One electron in BeH₃⁶⁺, with neighbouring nuclei 0.5 bohr apart

Nuclei of charges 4, 1, 1 and 1 are fixed with the last three 0.5 bohr from the first, in a plane at 120°. In atomic units and in the continuum, an electron has h = −∇²/2 − Σ Zₖ/rₖ. Bound its lowest level E.

Final and intermediate bounds are rounded outwards (lower ones down, upper ones up), with their coefficients and those of P rounded in the safe direction and distances between nuclei down. Gaps come from the printed bounds.

1. The united atom. With kinetic shares 4/7, 1/7, 1/7, 1/7, h is an average of atoms of charge 7, so E ≥ −7²/2 = −24.5.

2. One function on each nucleus. With K = (κ² − ∇²)/2, each 1/rₖ is K/κ on e^(−κrₖ) and at most K/(2κ) on its K-orthogonal complement (Coulomb Sturmians). In K's inner product their normalized overlap is S = (1 + κd)e^(−κd) at distance d. So h's nth level is at least −κ²/2 if Σ Zₖ + λₙ ≤ 2κ, where λₙ is the nth largest eigenvalue of SₖₗZₗ.
At κ = 5.61, S is at most 0.2303 (d = 0.5) and 0.0455 (d = 0.5√3), and λ₁ is at most the largest row sum with the weights 1, 0.3, 0.3, 0.3:
nucleus 1: 4 + 0.9·0.2303 ≤ 4.208
nuclei 2, 3 and 4: 1 + (4·0.2303 + 0.6·0.0455)/0.3 ≤ 4.162
As 7 + 4.208 ≤ 2·5.61, E ≥ −5.61²/2 ≥ −15.74.

3. Sharing between pairs of nuclei. Take a charge 1 from each end of 1–2, 1–3, 1–4, and share the kinetic energy in proportion to charge. That makes h an average of diatomics h′ with charges 7/2 and 7/2, and of atoms of charge 7 with weight 1/7. Let R be a diatomic's length, and r₁ and r₂ the distances to its ends. Put ξ = (r₁ + r₂)/R, η = (r₂ − r₁)/R, x = η² and ψ = (ξ + c)^σ·e^(−pξ)P(x), with σ = 7R/(2p) − 1. Then h′ψ/ψ + 2p²/R² = (GP/P − f)/(2r₁r₂), where y = 1/(ξ + c),
f = σ[2pc + σ + 1 − 2(p(c² − 1) + cσ)y + (σ − 1)(c² − 1)y²] and GP = (1 − x)(p²P − 2P′ − 4xP″) + 4xP′.
By Barta's inequality, P > 0 and GP ≥ P·max f prove that h′ is at least −2p²/R². P comes from the power series, and a polynomial is nonnegative on [0, 1] if its coefficients' running sums are.
R = 0.5, p = 1.35: σ = 3.5/2.7 − 1 ≈ 0.29630, and c = 0.9 gives f ≤ 1.105 − 0.006y + 0.040y² ≤ 1.113 for 0 < y ≤ 1/1.9. P = 1 + 0.35x + 0.04x² has GP − 1.113P = 0.0095 + 0.045825x + 0.190505x² − 0.0729x³, with running sums 0.0095, 0.055325, 0.24583, 0.17293. So h′ ≥ −2·1.35²/0.5² ≥ −14.58.
Hence E ≥ −(1/7)(49/2) − (6/7)·14.58 = −5599/350 ≥ −16.00.

4. A trial state. Put e^(−s) at nucleus 1, with s = 4.2r. Its kinetic energy is (1/2)·4.2², and its potential is 4.2·v(s), with v = 1/s − (1/s + 1)e^(−2s).
Charge 4 at the centre: v = 1.
Charge 3 at distance 0.5: s = 2.1 and v ≥ 0.45405.
So E ≤ (1/2)·4.2² − 4.2·(4 + 3·0.45405) ≤ −13.70.

Result: −15.74 ≤ E ≤ −13.70. Relative to the trial state's total binding, 13.70, the gaps are 78.8% (united atom), 14.9% (Sturmians) and 16.8% (pairs of nuclei). The nuclei repel by 12/0.5 + 3/(0.5√3) ≥ 27.46, so the total is at least 11.72, above the −8 of separated nuclei.

Second case. Nuclei of charges 4, 1, 1 and 1 are fixed with the last three 0.8 bohr from the first, in a plane at 120°.

1. The united atom. As in the last case.

2. One function on each nucleus.
At κ = 5.51, S is at most 0.0659 (d = 0.8) and 0.0042 (d = 0.8√3), and λ₁ is at most the largest row sum with the weights 1, 0.088, 0.088, 0.088:
nucleus 1: 4 + 0.264·0.0659 ≤ 4.018
nuclei 2, 3 and 4: 1 + (4·0.0659 + 0.176·0.0042)/0.088 ≤ 4.004
As 7 + 4.018 ≤ 2·5.51, E ≥ −5.51²/2 ≥ −15.19.

3. A ball around each nucleus. For any vector field F, −∇² ≥ div F − F². Take F outward, of size Z(1 − x²) with x = r/a, in disjoint balls of radius a, and zero outside. In a ball that leaves the potential −W, with W ≤ Z²(1 − x²)²/2 + 2Zx/a + Σ Zₖ/(dₖ − ax), summed over the other nuclei at distances dₖ. That sum is convex, so it lies below its chord. The resulting quartic is convex for x ≥ 0.6, and below that x² − x⁴/2 ≥ 0.82x². Outside the balls the attraction is harmonic, so it peaks on a surface, where it's below W. Hence E ≥ −max W.
Nucleus 1, a = 0.48: the chord runs from 3/0.8 = 3.75 to 3/0.32 = 9.375, so
W ≤ 11.75 + 22.30x − 16x² + 8x⁴ ≤ max(11.75 + 0.6·22.30 − 0.36·13.12, 26.05) = 26.05.
Nuclei 2, 3 and 4, a = 0.32: the chord runs from 4/0.8 + 2/1.385 ≤ 6.445 to 4/0.48 + 2/1.065 ≤ 10.22, so
W ≤ 6.945 + 10.03x − x² + x⁴/2 ≤ max(6.945 + 0.6·10.03 − 0.36·0.82, 16.475) ≤ 16.48.
So E ≥ −26.05.

4. A trial state. Put e^(−s) at nucleus 1, with s = 4r. Its kinetic energy is (1/2)·4², and its potential is 4·v(s), with v = 1/s − (1/s + 1)e^(−2s).
Charge 4 at the centre: v = 1.
Charge 3 at distance 0.8: s = 3.2 and v ≥ 0.31031.
So E ≤ (1/2)·4² − 4·(4 + 3·0.31031) ≤ −11.72.

Result: −15.19 ≤ E ≤ −11.72. Relative to the trial state's total binding, 11.72, the gaps are 109% (united atom), 29.6% (Sturmians) and 122% (balls). The nuclei repel by 12/0.8 + 3/(0.8√3) ≥ 17.16, so the total is at least 1.97, above the −8 of separated nuclei.

Third case. Nuclei of charges 4, 1, 1 and 1 are fixed with the last three 1.2 bohr from the first, in a plane at 120°.

1. The united atom. As in the last case.

2. One function on each nucleus.
At κ = 5.51, S is at most 0.0103 (d = 1.2) and 0.0002 (d = 1.2√3), and λ₁ is at most the largest row sum with the weights 1, 0.014, 0.014, 0.014:
nucleus 1: 4 + 0.042·0.0103 ≤ 4.001
nuclei 2, 3 and 4: 1 + (4·0.0103 + 0.028·0.0002)/0.014 ≤ 3.944
As 7 + 4.001 ≤ 2·5.51, E ≥ −5.51²/2 ≥ −15.19.

3. A ball around each nucleus.
Nucleus 1, a = 0.72: the chord runs from 3/1.2 = 2.5 to 3/0.48 = 6.25, so
W ≤ 10.5 + 14.87x − 16x² + 8x⁴ ≤ max(10.5 + 14.87²/(4·13.12), 17.37) = 17.37.
Nuclei 2, 3 and 4, a = 0.48: the chord runs from 4/1.2 + 2/2.078 ≤ 4.296 to 4/0.72 + 2/1.598 ≤ 6.808, so
W ≤ 4.796 + 6.679x − x² + x⁴/2 ≤ max(4.796 + 0.6·6.679 − 0.36·0.82, 10.975) ≤ 10.98.
So E ≥ −17.37.

4. A trial state. Put e^(−s) at nucleus 1, with s = 4r. Its kinetic energy is (1/2)·4², and its potential is 4·v(s), with v = 1/s − (1/s + 1)e^(−2s).
Charge 4 at the centre: v = 1.
Charge 3 at distance 1.2: s = 4.8 and v ≥ 0.20825.
So E ≤ (1/2)·4² − 4·(4 + 3·0.20825) ≤ −10.49.

Result: −15.19 ≤ E ≤ −10.49. Relative to the trial state's total binding, 10.49, the gaps are 134% (united atom), 44.8% (Sturmians) and 65.6% (balls). The nuclei repel by 12/1.2 + 3/(1.2√3) ≥ 11.44, so the total is at least −3.75, above the −8 of separated nuclei.